The second electron miniband of a nonpolar ZnO/MgZnO superlattice with three layers in 4 nm

At zero in-plane momentum, an electron's envelope u(z) has H = −(d/dz) p (d/dz) + V, with p = (38.1/m) meV nm² for a relative mass m. These model layers repeat without end:

layer | material | d (nm) | V (meV) | m
1 | Mg0.3Zn0.7O | 0.5 | 420 | 0.3
2 | ZnO | 2 | 0 | 0.24
3 | Mg0.1Zn0.9O | 1.5 | 140 | 0.26

Enclose miniband 2 for all Bloch vectors, in meV.

All bounds are rounded outwards (lower ones down, upper ones up). Widths, gaps and percentages come from the printed bounds.

A free (Neumann) cut lets u jump, so it can only lower the levels. A hard (Dirichlet) one forces u = 0, and can only raise them. Neither leaves any dependence on the Bloch vector. Cutting all three interfaces leaves boxes with levels V + p(jπ/d)², from j = 0 if free and j = 1 if hard. Here p ≈ 127.0, 158.75, 146.54 and pπ²/d² ≈ 5014, 391.7, 642.8. Rounded outwards, the free levels start 0, 140, 391 and the hard ones 392, 783, 1567.

Each level is certified by a count. A layer's solution with end values u and w gives ⟨H − E⟩ = a(u² + w²) − 2buw, where q = √(|E − V|/p), a = pq cot qd and b = pq/sin qd (hyperbolic if E < V). Adding these forms gives an exact Schur complement, a cyclic matrix in which neighbouring interfaces couple by −b (the last by +b if u is antiperiodic). So the levels below E number Σ ⌊qd/π⌋, over layers with E > V, plus that matrix's negative pivots (Wittrick–Williams).

By Floquet theory the bottom of miniband 2 is the second antiperiodic level. At E = 256.3, with p and q unrounded in the later columns:

layer | E − V | q | qd | a | b
1 | −163.7 | 1.1353 | 0.568 | 280.715 | 240.854
2 | 256.3 | 1.2706 | 2.541 | −294.625 | 357.059
3 | 116.3 | 0.8909 | 1.336 | 31.186 | 134.220

From the interface before layer 1, the diagonal is 311.901, −13.910, −263.439 and the corner entry 134.220. These rounded entries have pivots 312, −200, 0.052, of the same signs as the exact ones, so the count is 0 + 1 = 1 and the bottom is above 256.3.

The top of miniband 2 is the second periodic level. At E = 444.8:

layer | E − V | q | qd | a | b
1 | 24.8 | 0.4419 | 0.221 | 249.85 | 256.08
2 | 444.8 | 1.6739 | 3.348 | 1270.53 | −1298.02
3 | 304.8 | 1.4422 | 2.163 | −142.28 | 254.77

From the interface before layer 1, the diagonal is 107.57, 1520.38, 1128.25 and the corner entry −254.77. These rounded entries have pivots 108, 911, −0.20, of the same signs as the exact ones, so the count is 1 + 1 = 2 and the top is below 444.8.

Bisecting on the same count gives the levels for each choice of cut:

cut at | bottom ≥ | top ≤ | excess over the last row's width | time
every interface | 140 | 783 | 241% | –
middle of layer 1 only | 254.0 | 445.1 | 1.4% | 34 ms on average
middle of layer 2 only | 134 | 502 | 95% | –
middle of layer 3 only | 251 | 508 | 36% | –
no cut | 256.30 | 444.76 | – | 41 ms

With no cut, the bottom is also at most 256.31 and the top at least 444.75, so the width lies in [188.44, 188.46]. Miniband 1 ends in [123.78, 123.79], so the gap below lies in [132.51, 132.53]. Miniband 3 starts in [516.02, 516.03], so the gap above lies in [71.26, 71.28].